An exciton in one subband of a thick well

The attraction v is the mean of 1/√(r² + z²) over a Gaussian separation z with standard deviation w = 2. In excitonic units the relative motion in the continuum plane has H = −½∇² + V, with V = −v. Enclose E, the second level with angular momentum m = 2.

Bounds are rounded outwards (lower ones down, upper ones up), and coefficients so as to lower each tangent and raise the parabola. Gaps and percentages come from the printed numbers.

On radial functions, with measure r dr, H = −½(d²/dr² + (1/r)d/dr) + 2/r² + V. Near 0, v ≈ 0.3989 ln(4.239/r), and far out v ≈ 1/r − 2/r³. Since V ≥ −1/r, the Coulomb level with one node, n = 7/2, gives E ≥ −1²/(2·3.5²) = −2/49. V is convex in 1/r, so it lies above its tangent at r = 13, −0.00166 − 0.9673/r. Hence E ≥ −0.00166 − 0.9673²/(2·3.5²) ≥ −0.03986. V is concave in r², so it lies below the parabola −0.05741 + 0.00002821r² that touches at r = 26. Its frequency is ω = √0.00005642, so E ≤ −0.05741 + 5ω ≤ −0.01985.

Some values, each from the unrounded v:
r | r·v | V | tangent | parabola
0.5 | 0.433 | −0.866 | −1.94 | −0.0574
2 | 0.790 | −0.395 | −0.485 | −0.0573
4 | 0.913 | −0.228 | −0.243 | −0.0570
9 | 0.978 | −0.109 | −0.109 | −0.0551
10 | 0.982 | −0.0982 | −0.0984 | −0.0546
20 | 0.995 | −0.0498 | −0.0500 | −0.0461
30 | 0.998 | −0.0333 | −0.0339 | −0.0320
40 | 0.999 | −0.0250 | −0.0258 | −0.0123
90 | 1.00 | −0.0111 | −0.0124 | 0.171

Temple's E ≥ ⟨H⟩ − variance/(ρ − ⟨H⟩) needs a floor ρ under all but two levels of m = 2. The tangent at r = 20, with n = 9/2, gives −0.00048 − 0.9856²/(2·4.5²) ≥ −0.02447. That is used as ρ.

Lehmann's and Ritz's bounds from r² (1 + αr)exp(−αr), with a geometric sequence of α chosen afresh in each row. The moments (uncertified) are Ritz's, and the variance is that of the mixture with the highest Temple bound. Gaps are relative to the binding at the best upper bound.
functions | first α | ratio | ⟨r⟩ | ⟨v⟩ | variance | lower | upper | gap/binding | seconds, given the α
2 | 0.24 | 2 | 17.2 | 0.0770 | 1.1e-5 | −0.03850 | −0.03768 | 0.022 | 0.009
3 | 0.24 | 1.5 | 18.4 | 0.0705 | 2.9e-6 | −0.03800 | −0.03779 | 0.0055 | 0.009
4 | 0.3 | 1.2 | 17.7 | 0.0723 | 1.2e-6 | −0.037928 | −0.037836 | 0.0024 | 0.01
6 | 0.3 | 1.2 | 17.8 | 0.0720 | 1.9e-7 | −0.0378546 | −0.0378464 | 2.2e-4 | 0.02
9 | 0.2 | 1.3 | 17.8 | 0.0719 | 2.6e-9 | −0.03784967 | −0.03784951 | 4.2e-6 | 0.02
13 | 0.2 | 1.2 | 17.8 | 0.0719 | 2.5e-10 | −0.037849541 | −0.037849522 | 5.0e-7 | 0.02

So −0.037849541 ≤ E ≤ −0.037849522. Half of the variance comes from r < 5.2 with two functions, and from r < 0.45 with 13. Relative to the binding energy, the earlier lower bounds fall short of the best upper one by 7.8% (Coulomb) and 5.3% (tangent).

Varying w:
w | tangent | parabola | lower | upper
0.7 | −0.04069 | −0.01997 | −0.040203 | −0.040202
1.4 | −0.04033 | −0.01992 | −0.038988 | −0.038986
2 | −0.03986 | −0.01985 | −0.037850 | −0.037849
2.8 | −0.03907 | −0.01974 | −0.036374 | −0.036373
5.6 | −0.03584 | −0.01915 | −0.032042 | −0.032041